A quantum dot of 14 unit cubes in three layers

Layer 1:
· · · ·
· A B C
· D · ·

Layer 2:
E F · ·
G H I ·
J K · ·

Layer 3:
· L · ·
· M N ·
· · · ·

Layers are stacked along z, with x to the right and y up the page. Bound the lowest eigenvalue λ of the continuum −∇² in the union of A to N, with ψ = 0 on its surface. How much does λ rise when one cube is removed?

Bounds, including those on each rise, are rounded outwards (lower ones down, upper ones up). Gaps and rises come from the printed bounds.

Enlarging the dot lowers λ, so the enclosing 4×3×3 box gives λ ≥ π²(1/16 + 1/9 + 1/9) ≥ 2.810. The ball of the same volume 14, with a radius just under 1.4952, lies lower too (Faber–Krahn), so λ ≥ π²/1.4952² ≥ 4.414. Along a wall-to-wall chord of length ℓ, the kinetic energy is at least π²/ℓ² per unit probability. Summed over the axis-parallel chords through a point, 1/ℓ² is 1/9 + 1/9 + 1/9 = 1/3 in H; 1/9 + 1/9 + 1/4 = 17/36 in A; 1/9 + 1/4 + 1/4 = 11/18 in F, K and M; 1/9 + 1/9 + 1 = 11/9 in B, G and I; 1/9 + 1/4 + 1 = 49/36 in E, J and N; 1/4 + 1/4 + 1 = 3/2 in D and L; and no less in C. So λ ≥ π²/3 ≥ 3.289.

A plane section, which costs at least its own lowest level (certified separately), can replace two of the chords. Each cube then pays for its section and for the chord normal to it.

normal | sections and their lower bounds | a cheapest cube | λ ≥
x | ADFHKLM 3.68; BIN, EGJ 10.96; C 19.73 | A: 3.68 + π²/9 | 4.77
y | ABCGHIMN 3.20; DJK, EFL 9.58 | G: 3.20 + π²/9 | 4.29
z | EFGHIJK 3.26; ABCD 9.35; LMN 9.58 | H: 3.26 + π²/9 | 4.35

The inscribed 2×1×3 box ABHIMN gives λ ≤ 49π²/36 ≤ 13.44. A better trial state mixes the normalized ground states of four boxes, each extended by zero: u₁ on ABHIMN (2×1×3, level 13.44), u₂ on EFGHJK (2×3×1, level 13.44), u₃ on ADHK (1×2×2, level 14.81) and u₄ on FHLM (1×2×2, level 14.81). Where they overlap, (∫uᵢuⱼ, ∫∇uᵢ·∇uⱼ) is (0.163, −0.0447) for u₁u₂; (0.291, 1.77) for u₁u₃, u₁u₄, u₂u₃ and u₂u₄; (0.101, 0.500) for u₃u₄. These are rounded to the safe side, and ψ = 5u₁ + 5u₂ + 3u₃ + 3u₄ has ∫ψ² ≥ 112.888 and ∫|∇ψ|² ≤ 1157.745, so λ ≤ 10.26.

Hersch's method gives each shared face its own number p, and adds p∫ψ² over that face to the energy on one side and −p∫ψ² on the other, which changes nothing in total. Each cube then separates into intervals with these Robin coefficients at their ends (∞ at walls), and λ is at least the lowest cube's level. The table gives each interval's two coefficients and its ground state, with rounded constants and coordinates measured within the cube, and adds up the exact levels, each rounded down.

cube | x ends: ground state | y | z | level ≥
A | (∞, 1.8): sin(2.25x) | (1.3, ∞): sin(2.12(1−y)) | (∞, −1.5): sinh(1.29z) | 5.04 + 4.49 − 1.66 = 7.87
B | (−1.8, 3.4): sinh(1.77(1−x) + 0.58) | (∞, ∞): sin(πy) | (∞, −0.6): sin(1.05z) | −3.13 + 9.86 + 1.10 = 7.83
C | (−3.4, ∞): sinh(3.39(1−x)) | (∞, ∞): sin(πy) | (∞, ∞): sin(πz) | −11.51 + 9.86 + 9.86 = 8.21
D | (∞, ∞): sin(πx) | (∞, −1.3): sinh(0.978y) | (∞, −1.4): sinh(1.14z) | 9.86 − 0.96 − 1.31 = 7.59
E | (∞, −1.8): sinh(1.68x) | (−0.7, ∞): sin(0.921(1−y)) | (∞, ∞): sin(πz) | −2.82 + 0.84 + 9.86 = 7.88
F | (1.8, ∞): sin(2.25(1−x)) | (−1.5, ∞): sinh(1.29(1−y)) | (∞, 1.3): sin(2.12z) | 5.04 − 1.66 + 4.49 = 7.87
G | (∞, −1.9): sinh(1.80x) | (0.7, 0.7): cos(1.12y − 0.56) | (∞, ∞): sin(πz) | −3.24 + 1.25 + 9.86 = 7.87
H | (1.9, 1.9): cos(1.69x − 0.84) | (1.6, 1.5): cos(1.56y − 0.80) | (1.5, 1.5): cos(1.54z − 0.77) | 2.85 + 2.44 + 2.37 = 7.66
I | (−1.9, ∞): sinh(1.80(1−x)) | (∞, ∞): sin(πy) | (0.6, 0.7): cos(1.08z − 0.51) | −3.24 + 9.86 + 1.16 = 7.78
J | (∞, −1.8): sinh(1.68x) | (∞, −0.7): sin(0.921y) | (∞, ∞): sin(πz) | −2.82 + 0.84 + 9.86 = 7.88
K | (1.8, ∞): sin(2.25(1−x)) | (∞, −1.6): sinh(1.43y) | (1.4, ∞): sin(2.15(1−z)) | 5.04 − 2.04 + 4.61 = 7.61
L | (∞, ∞): sin(πx) | (−1.3, ∞): sinh(0.978(1−y)) | (−1.3, ∞): sinh(0.978(1−z)) | 9.86 − 0.96 − 0.96 = 7.94
M | (∞, 1.8): sin(2.25x) | (∞, 1.3): sin(2.12y) | (−1.5, ∞): sinh(1.29(1−z)) | 5.04 + 4.49 − 1.66 = 7.87
N | (−1.8, ∞): sinh(1.68(1−x)) | (∞, ∞): sin(πy) | (−0.7, ∞): sin(0.921(1−z)) | −2.82 + 9.86 + 0.84 = 7.88

Hence λ ≥ 7.59, set by D, which beats the planes' 4.77. Subdividing tightens this. Each row below uses the optimal p on its grid for the lower bound, and Rayleigh–Ritz with piecewise triquadratic functions for the upper one. Graded parts grow as 1:3:5 from both ends.

parts per side | numbers p | functions | lower | upper | gap/upper | time
1 | 19 | 39 | 7.76 | 9.24 | 16% | 10 ms
2 equal | 244 | 567 | 8.09 | 9.05 | 11% | 50 ms
4 equal | 2320 | 5775 | 8.47 | 8.95 | 5.4% | 0.6 s
4 graded | 2320 | 5775 | 8.59 | 8.92 | 3.7% | 0.4 s
6 graded | 8244 | 20999 | 8.72 | 8.90 | 2.0% | 4.1 s

Removing a cube can only raise λ. The same method encloses the new level, here for seven of the cubes, favouring the well-occupied ones, beside the (uncertified) probability that each held before. Rises are measured from [8.72, 8.90].

removed | probability | lower | upper | rise
A | 7.4% | 9.86 | 10.17 | 10% to 17%
F | 7.4% | 9.85 | 10.16 | 10% to 17%
G | 6.0% | 9.89 | 10.21 | 11% to 18%
H | 48% | 16.82 | 17.22 | 88% to 98%
K | 7.4% | 9.86 | 10.17 | 10% to 17%
L | 2.0% | 9.09 | 9.42 | 2.1% to 8.1%
N | 1.5% | 8.98 | 9.32 | 0.89% to 6.9%